Rabi-coupled bosons on the zigzag chain at filling 1

Each site of the infinite zigzag chain (short bonds join i to i + 1, and long bonds i to i + 2) holds any number of bosons a and b, with n = n_a + n_b. A site has 2 short bonds and 2 long bonds.
H = −Σ_short K_ij − ½ Σ_long K_ij + Σ u_i, with K_ij = a_i†a_j + b_i†b_j + h.c. and u = n_a(n_a − 1) + n_b(n_b − 1) − 2(a†b + b†a).
Bound e, the lowest energy per site at mean density ⟨n⟩ = 1.

Bounds and percentage ranges are rounded outwards (lower ends down, upper ends up). Gaps and other percentages come from the printed numbers.

Anderson's bound writes H as a sum of overlapping cluster Hamiltonians h, each at least its lowest level. A chemical potential handles the density: replacing u by v = u + 4.2n shifts e by 4.2. Each h conserves N = Σ n, so small N can be diagonalized (levels at or near the minimum are rounded down, to certified floors). For the tail of large N, h is bounded by a sum of one-site floors, since ±K_ij ≤ n_i + n_j, and minimizing over the composition, with a†b + b†a ≤ n, gives u ≥ ½n² − 3n.
A short bond has h = −K₁₂ + (1/3)(v₁ + v₂). On |b, b⟩, |a, b⟩, |a, a⟩, |b², 0⟩, |ab, 0⟩, |a², 0⟩ (symmetrized) it is [2.8, −(2/3)√2, 0, −2, 0, 0; −(2/3)√2, 2.8, −(2/3)√2, 0, −2, 0; 0, −(2/3)√2, 2.8, 0, 0, −2; −2, 0, 0, 52/15, −(2/3)√2, 0; 0, −2, 0, −(2/3)√2, 2.8, −(2/3)√2; 0, 0, −2, 0, −(2/3)√2, 52/15]. For N = 0…6 the lowest levels are 0, −0.267, −0.3865, −0.355, −0.17, 0.171, 0.67. For whole n the floor is (1/6)n² − 0.6n ≥ 0.6n − 32/15 on each end, so h ≥ 0.6N − 64/15, which is at least −0.0667 from N = 7 on.
A long bond has 1/2 times the h of a short bond.
So e ≥ −4.2 − 0.3865 − 0.1933 ≥ −4.780.

Trial states bound e from above. The best Gutzwiller product of one-site states that was found has probabilities P(0), P(1), … ≈ 0.324, 0.417, 0.201, 0.050, 0.007, 0.001, <0.001, … with |⟨a⟩| = 0.70 and |⟨b⟩| = 0.70. From its unrounded amplitudes, on-site energy −1.636 and hopping −2.948 give e ≤ −4.584. Products of clusters of 2 sites, holding 1/2 of the short bonds, give −4.589. Matrix-product states of bond dimension 2, 4 and 8 give −4.611, −4.616 and −4.617.

In the table, a cluster's bonds first have equal weights within a class, each with its share of its ends. Then each u, n and bond gets its own weight. The chemical potential is optimized for every entry. Sectors up to the listed N are certified one by one, on symmetric states, which hold the lowest level by Perron–Frobenius. Gaps from the reweighted bounds to −4.617 are relative to T = 2.95, the size of the hopping energy in the matrix-product state.
clusters | sites | N ≤ | states in the largest sector | e ≥ (equal) | e ≥ (reweighted) | gap | seconds
bonds | 2, 2 | 18 | 670 | −4.780 | −4.780 | 5.5% | 0.8
pairs of adjacent bonds of one class | 3, 3 | 11 | 2240 | −4.713 | −4.711 | 3.2% | 0.7
triangles | 3 | 11 | 2240 | −4.711 | −4.711 | 3.2% | 0.4
two triangles on one bond | 4 | 14 | 58200 | −4.679 | −4.678 | 2.1% | 15

Once averaged over the lattice's symmetries, a state has the same ⟨n⟩, ⟨u⟩ and ⟨K⟩ throughout each class, and reweighting exploits that. The optimum of the equally weighted two triangles on one bond has these uncertified averages:
part | averages | its best share of the class's u or K
α: 2 sites of degree 2 | ⟨n⟩ = 1.00, ⟨u⟩ = −1.714 | 0.27
β: 2 sites of degree 3 | ⟨n⟩ = 1.00, ⟨u⟩ = −1.705 | 0.73
2 short bonds α–β | ⟨K⟩ = 1.98 | 0.52
2 long bonds α–β | ⟨K⟩ = 1.98 | 1.00
1 short bond β–β | ⟨K⟩ = 1.98 | 0.48
After reweighting, ⟨u⟩ = −1.707 on sites, ⟨K⟩ = 1.98 on short bonds and ⟨K⟩ = 1.98 on long bonds. Leaving the weights of n, of u or of the bonds unoptimized gives −4.679, −4.679 or −4.679. With all weights free, also making equivalent sites agree on every P(n) up to n = 4 adds nothing visible. At the reweighted optimum (−4.678) the 4-site cluster has N = 4, and P(n) ≈ 0.285, 0.466, 0.214, 0.033, 0.002, <0.001, … on a site of degree 3, against 0.308, 0.438, 0.206, 0.043, 0.005, <0.001, … in the matrix-product state. Thus −4.678 ≤ e ≤ −4.617, and the Gutzwiller bound is too high by 1.1% to 3.2% of T.

With the hopping scaled by s, using reweighted triangles:
s | e ≥ | Gutzwiller e ≤
1/4 | −2.510 | −2.426
1/2 | −3.231 | −3.125
3/4 | −3.968 | −3.850
5/4 | −5.456 | −5.323
3/2 | −6.203 | −6.065
2 | −7.698 | −7.553
As e is concave in s, the true hopping energy at s = 1 is at least (−7.698 + 4.617)/1 = −3.081 and at most (−4.617 + 2.51)/0.75 < −2.809.